A two-dimensional donor in a lens-shaped cavity

Hard parabolas keep an electron to r + z < 3 and r − z < 12, with H = −½∇² − 1/r, in effective atomic units. Enclose E, the lowest level that is odd in y, in the continuum (y, z) plane.

Bounds are rounded outwards (lower ones down, upper ones up), as are the least and greatest ratios before they are added. Gaps come from the printed numbers.

The cavity runs from z = −6 to 1.5, so the free atom gives E ≥ −2/9. The disc of radius 1.5 about the nucleus fits inside, so a local-energy bound in it gives E ≤ 1.848. The disc of radius 7.5 contains the cavity, so a local-energy bound in it gives E ≥ −0.2175.

With ξ = r + z, η = r − z and ψ = y f(ξ)g(η), r(H − ε)ψ/ψ = α(ξ) + β(η) − 1, where
  αf = −ξf″ − 1.5f′ − ½εξf,
  βg = −ηg″ − 1.5g′ − ½εηg.
For positive f and g that vanish at the wall, min α + min β ≥ 1 proves E ≥ ε, and max α + max β ≤ 1 proves E ≤ ε, since (H − ε)ψ/ψ then has one sign (Barta). Put ξ = 3t in f and η = 12t in g, with derivatives in t from now on. When a quotient's numerator and denominator are expanded in t^j(1 − t)^(n − j), it is a weighted mean of the ratios of their coefficients.

At ε = 0.01:
  αf = −(1/3)t f″ − 0.5f′ − 0.015t f, and a finite α needs f″(1) = −(3/2)f′(1),
  f = (1 − t)(183 − 116t + 28t² − 3t³) = 183 − 299t + 144t² − 31t³ + 3t⁴,
  α = (149.5 − 93.245t + 19.74t² − 0.42t³ + 0.045t⁴)/(183 − 116t + 28t² − 3t³),
  with ratios 149.5/183 ≈ 0.8169, 504.755/616 ≈ 0.8194, 637.005/778 ≈ 0.8188, 357.325/437 ≈ 0.8177, 75.62/92 ≈ 0.8220.
  βg = −(1/12)t g″ − 0.125g′ − 0.06t g, and a finite β needs g″(1) = −(3/2)g′(1),
  g = (1 − t)(15 − 8t + t²) = 15 − 23t + 9t² − t³,
  β = (2.875 − 1.775t + 0.48t² − 0.06t³)/(15 − 8t + t²),
  with ratios 2.875/15 ≈ 0.1917, 6.85/37 ≈ 0.1851, 5.555/30 ≈ 0.1852, 1.52/8 ≈ 0.1900.
Since 0.816 + 0.185 > 1, E ≥ 0.01.

At ε = 0.016:
  αf = −(1/3)t f″ − 0.5f′ − 0.024t f,
  f = (1 − t)(127 − 80t + 19t² − 2t³) = 127 − 207t + 99t² − 21t³ + 2t⁴,
  α = (103.5 − 64.548t + 13.92t² − 0.456t³ + 0.048t⁴)/(127 − 80t + 19t² − 2t³),
  with ratios 103.5/127 ≈ 0.81496, 349.452/428 ≈ 0.81648, 441.276/541 ≈ 0.81567, 247.74/304 ≈ 0.81493, 52.464/64 ≈ 0.81975.
  βg = −(1/12)t g″ − 0.125g′ − 0.096t g,
  g = (1 − t)(64 − 27t − 3t² + 2t³) = 64 − 91t + 24t² + 5t³ − 2t⁴,
  β = (91/8 − 4.769t − 0.408t² + 0.288t³ − 0.192t⁴)/(64 − 27t − 3t² + 2t³),
  with ratios (91/8)/64 ≈ 0.17773, 40.731/229 ≈ 0.17786, 53.535/300 ≈ 0.17845, 30.665/171 ≈ 0.17933, 6.294/36 ≈ 0.17483.
Since 0.8198 + 0.1794 < 1, E ≤ 0.016.

Polynomials fitted to flatten α and β do better, and are checked exactly. Numerical solutions guide the fits and each ε. The ranges are taken at ε ≈ E, and gaps are relative to the rise 0.235 above the free level. Degree 2 gave no enclosure.
degree | range of α | range of β | lower | upper | relative gap | seconds
3 | 0.030 | 0.0089 | 0.001 | 0.027 | 0.11 | 0.2
4 | 0.0012 | 6.8e-4 | 0.01262 | 0.01350 | 0.0037 | 0.1
6 | 1.2e-7 | 1.6e-6 | 0.01308683 | 0.01308763 | 3.4e-6 | 0.1
8 | 9.7e-12 | 1.9e-9 | 0.01308723406 | 0.01308723499 | 4.0e-9 | 0.2
α and β approach the separation constants 0.8169 and 0.1831 (uncertified).

Varying the limit on r + z:
limit on r + z | lower | upper
2.1 | 0.16334 | 0.16335
2.7 | 0.05461 | 0.05462
3 | 0.01308 | 0.01309
4.2 | −0.09822 | −0.09821